Sturm sequences for ten bosons that pair into molecules

Atoms a and molecules b are bosons with a†a + 2b†b = 10, and H = Ub†²b² + δb†b + g(b†a² + h.c.). Enclose the two lowest levels E₀ and E₁ for
  (a) U = 2, δ = 2, g = 1
  (b) U = 1, δ = 4, g = 2
  (c) U = 1, δ = 1, g = 2
  (d) U = 3, δ = 8, g = 1

Bounds are rounded outwards (lower ones down, upper ones up), and square roots are rounded up. Percentages come from the rounded numbers as printed, and are rounded up.

(a) In the states with k molecules, for k = 0 to 5, H is tridiagonal, and the squared element from k to k + 1 is cₖ = g²(k + 1)(10 − 2k)(9 − 2k). The diagonal is d = (0, 2, 8, 18, 32, 50), and c = (90, 112, 90, 48, 10). With √c ≤ (9.5, 10.6, 9.5, 7, 3.2), Gershgorin gives E₀ ≥ −18.1. Gaussian elimination writes H − E as a sum of squares, weighted by the pivots q₀ = d₀ − E and qₖ₊₁ = dₖ₊₁ − E − cₖ/qₖ. By Sylvester's law of inertia, as many are negative as there are levels below E. They are exact fractions, shown rounded:
E | pivots (rounded) | levels below E
−12.1 | 12.10, 6.66, 3.29, 2.73, 26.51, 61.72 | 0
−12 | 12.00, 6.50, 2.77, −2.50, 63.20, 61.84 | 1
0.9 | −0.90, 101.10, 5.99, 2.08, 8.03, 47.85 | 1
1 | −1.00, 91.00, 5.77, 1.40, −3.29, 52.04 | 2
So −12.1 < E₀ < −12 and 0.9 < E₁ < 1. E₁ − E₀ is 13 to within 0.8%.

(b) The diagonal is d = (0, 4, 10, 18, 28, 40), and c = (360, 448, 360, 192, 40). With √c ≤ (19, 21.2, 19, 13.9, 6.4), Gershgorin gives E₀ ≥ −36.2.
E | pivots (rounded) | levels below E
−26.2 | 26.20, 16.46, 8.98, 4.12, 7.58, 60.93 | 0
−26.1 | 26.10, 16.31, 8.63, 2.37, −26.90, 67.59 | 1
−4.8 | 4.80, −66.20, 21.57, 6.11, 1.37, 15.53 | 1
−4.7 | 4.70, −67.90, 21.30, 5.80, −0.42, 140.17 | 2
So −26.2 < E₀ < −26.1 and −4.8 < E₁ < −4.7. E₁ − E₀ is 21.4 to within 0.5%.

(c) The diagonal is d = (0, 1, 4, 9, 16, 25), and c = (360, 448, 360, 192, 40). With √c ≤ (19, 21.2, 19, 13.9, 6.4), Gershgorin gives E₀ ≥ −39.2.
E | pivots (rounded) | levels below E
−30 | 30.00, 19.00, 10.42, 4.45, 2.90, 41.20 | 0
−29.9 | 29.90, 18.86, 10.15, 3.42, −10.28, 58.79 | 1
−10.1 | 10.10, −24.54, 32.35, 7.97, 2.02, 15.28 | 1
−10 | 10.00, −25.00, 31.92, 7.72, 1.14, −0.23 | 2
So −30 < E₀ < −29.9 and −10.1 < E₁ < −10. E₁ − E₀ is 19.9 to within 0.6%.

(d) The diagonal is d = (0, 8, 22, 42, 68, 100), and c = (90, 112, 90, 48, 10). With √c ≤ (9.5, 10.6, 9.5, 7, 3.2), Gershgorin gives E₀ ≥ −12.1.
E | pivots (rounded) | levels below E
−7.8 | 7.80, 4.26, 3.52, 24.22, 73.82, 107.66 | 0
−7.7 | 7.70, 4.01, 1.78, −0.82, 134.45, 107.63 | 1
8.3 | −8.30, 10.54, 3.08, 4.45, 48.92, 91.50 | 1
8.4 | −8.40, 10.31, 2.74, 0.77, −2.86, 95.10 | 2
So −7.8 < E₀ < −7.7 and 8.3 < E₁ < 8.4. E₁ − E₀ is 16.1 to within 0.7%.